An electron in a disc with a magnetic field: hypervirial bounds

In effective atomic units, H = ½(−i∇ + A)² acts in the 2D continuum region r < 6, with ψ = 0 at r = 6. The vector potential A_φ = 0.025r describes a uniform field B = 0.05. States go as e^(imφ). Use moments of the density to locate E, the second level with m = −2, and its force on the wall at r = R = 6, meaning −∂E/∂R at fixed potential. Levels are counted within that sector.

Bounds, including intermediate ones, are rounded outwards (lower ones down, upper ones up). Gaps come from the printed numbers.

Here ½(m/r + A_φ)² = 2/r² − 0.05 + 0.0003125r². With r = 6x and e = 72E, u = √r × (radial function) obeys −u″ + Qu = eu, where Q = (15/4)/x² − 18/5 + (81/100)x². Let ∫u² dx = 1 and w = u′(1)². For g(0) = 0, the commutator with g∂ + ∂g gives ⟨Dg⟩ = g(1)w, where Dg = ½g‴ + 2(e − Q)g′ − Q′g. So
  g = x: w = 2e + 36/5 − (81/25)⟨x²⟩
  g = x²: w = 4e⟨x⟩ − (15/2)⟨1/x⟩ + (72/5)⟨x⟩ − (243/50)⟨x³⟩
  g = x³: w = 6e⟨x²⟩ − 12 + (108/5)⟨x²⟩ − (162/25)⟨x⁴⟩
  g = x⁴: w = 8e⟨x³⟩ − (21/2)⟨x⟩ + (144/5)⟨x³⟩ − (81/10)⟨x⁵⟩
  g = x⁵: w = 10e⟨x⁴⟩ + 36⟨x⁴⟩ − (243/25)⟨x⁶⟩
  g = x⁶: w = 12e⟨x⁵⟩ + (45/2)⟨x³⟩ + (216/5)⟨x⁵⟩ − (567/50)⟨x⁷⟩
  g = x⁷: w = 14e⟨x⁶⟩ + 60⟨x⁴⟩ + (252/5)⟨x⁶⟩ − (324/25)⟨x⁸⟩
  g = x⁸: w = 16e⟨x⁷⟩ + (231/2)⟨x⁵⟩ + (288/5)⟨x⁷⟩ − (729/50)⟨x⁹⟩
If Dg > 0 inside and g(1) ≤ 0, the two sides have opposite signs, so no level has that e. Dg is linear in e, so checking two energies excludes all between. The windows below are placed knowing the levels, from local-energy bounds.

g = x − 20x² + 188x³ − 942x⁴ + 2354x⁵ − 2993x⁶ + 1865x⁷ − 453x⁸ has g(1) = 0 and
  x·Dg = e(2x − 80x² + 1128x³ − 7536x⁴ + 23540x⁵ − 35916x⁶ + 26110x⁷ − 7248x⁸) + 150 − (11244/5)x + 9603x² + (101439/25)x³ − (943749/10)x⁴ + (4885644/25)x⁵ − (1739889/10)x⁶ + (1777878/25)x⁷ + (392391/50)x⁸ − (120852/5)x⁹ + (330237/50)x¹⁰.
At e = 30 that is 150 − (10944/5)x + 7203x² + (947439/25)x³ − (3204549/10)x⁴ + (22540644/25)x⁵ − (12514689/10)x⁶ + (21360378/25)x⁷ − (10479609/50)x⁸ − (120852/5)x⁹ + (330237/50)x¹⁰, which stays above 0.31 on 0 < x < 1, coming closest near x = 0.68.
At e = 45 that is 150 − (10794/5)x + 6003x² + (1370439/25)x³ − (4334949/10)x⁴ + (31368144/25)x⁵ − (17902089/10)x⁶ + (31151628/25)x⁷ − (15915609/50)x⁸ − (120852/5)x⁹ + (330237/50)x¹⁰, which stays above 0.69 on 0 < x < 1, coming closest near x = 0.39.
This excludes 30 ≤ e ≤ 45.

g = 11x − 166x² + 1158x³ − 4319x⁴ + 8850x⁵ − 9937x⁶ + 5727x⁷ − 1324x⁸ has g(1) = 0 and
  x·Dg = e(22x − 664x² + 6948x³ − 34552x⁴ + 88500x⁵ − 119244x⁶ + 80178x⁷ − 21184x⁸) + 1245 − (69084/5)x + (429591/10)x² + (624429/25)x³ − (17358147/50)x⁴ + (16367904/25)x⁵ − (1094433/2)x⁶ + (1013094/5)x⁷ + (1821159/50)x⁸ − (1855548/25)x⁹ + (482598/25)x¹⁰.
At e = 48 that is 1245 − (63804/5)x + (110871/10)x² + (8962029/25)x³ − (100282947/50)x⁴ + (122567904/25)x⁵ − (12541857/2)x⁶ + (20255814/5)x⁷ − (49020441/50)x⁸ − (1855548/25)x⁹ + (482598/25)x¹⁰, which stays above 2.6 on 0 < x < 1, coming closest near x = 0.24.
At e = 51 that is 1245 − (63474/5)x + (90951/10)x² + (9483129/25)x³ − (105465747/50)x⁴ + (129205404/25)x⁵ − (13257321/2)x⁶ + (21458484/5)x⁷ − (52198041/50)x⁸ − (1855548/25)x⁹ + (482598/25)x¹⁰, which stays above 0.89 on 0 < x < 1, coming closest near x = 0.43.
This excludes 48 ≤ e ≤ 51.

Local-energy bounds show that the second level is the only one between e = 51 and 100, with the next Δ ≈ 64.2 higher. For each degree of g, linear programs extend chains of excluded windows inwards from those two values until the steps become small, each aimed part of the way to the known level and checked exactly. On what is left, any g with g(1) = 1 puts w between the extremes of Dg.
degree | new windows | e ≥ | e ≤ | gap/Δ | w ≥ | w ≤ | seconds
4 | 0 | 51 | 100 | 0.76 | – | – | 0.05
6 | 0 | 51 | 100 | 0.76 | – | – | 0.07
8 | 1 | 51 | 100 | 0.76 | – | – | 0.1
10 | 5 | 62 | 100 | 0.59 | – | – | 0.2
12 | 12 | 66.4 | 69.9 | 0.055 | 138.9 | 145.6 | 0.6
14 | 11 | 67.36 | 67.75 | 0.0061 | 140.75 | 141.51 | 0.7
16 | 10 | 67.529 | 67.561 | 5.0e-4 | 141.086 | 141.150 | 0.8
The best of these give 0.93790 ≤ E ≤ 0.93835, and the force w/(2R³) = w/432 lies between 0.32658 and 0.32674.

The eigenfunction has e ≈ 67.5, ⟨x⟩ ≈ 0.5575 and ⟨x²⟩ ≈ 0.3617 (uncertified), so the first relation reads w ≈ 135.0 + 7.2 − 1.2 ≈ 141.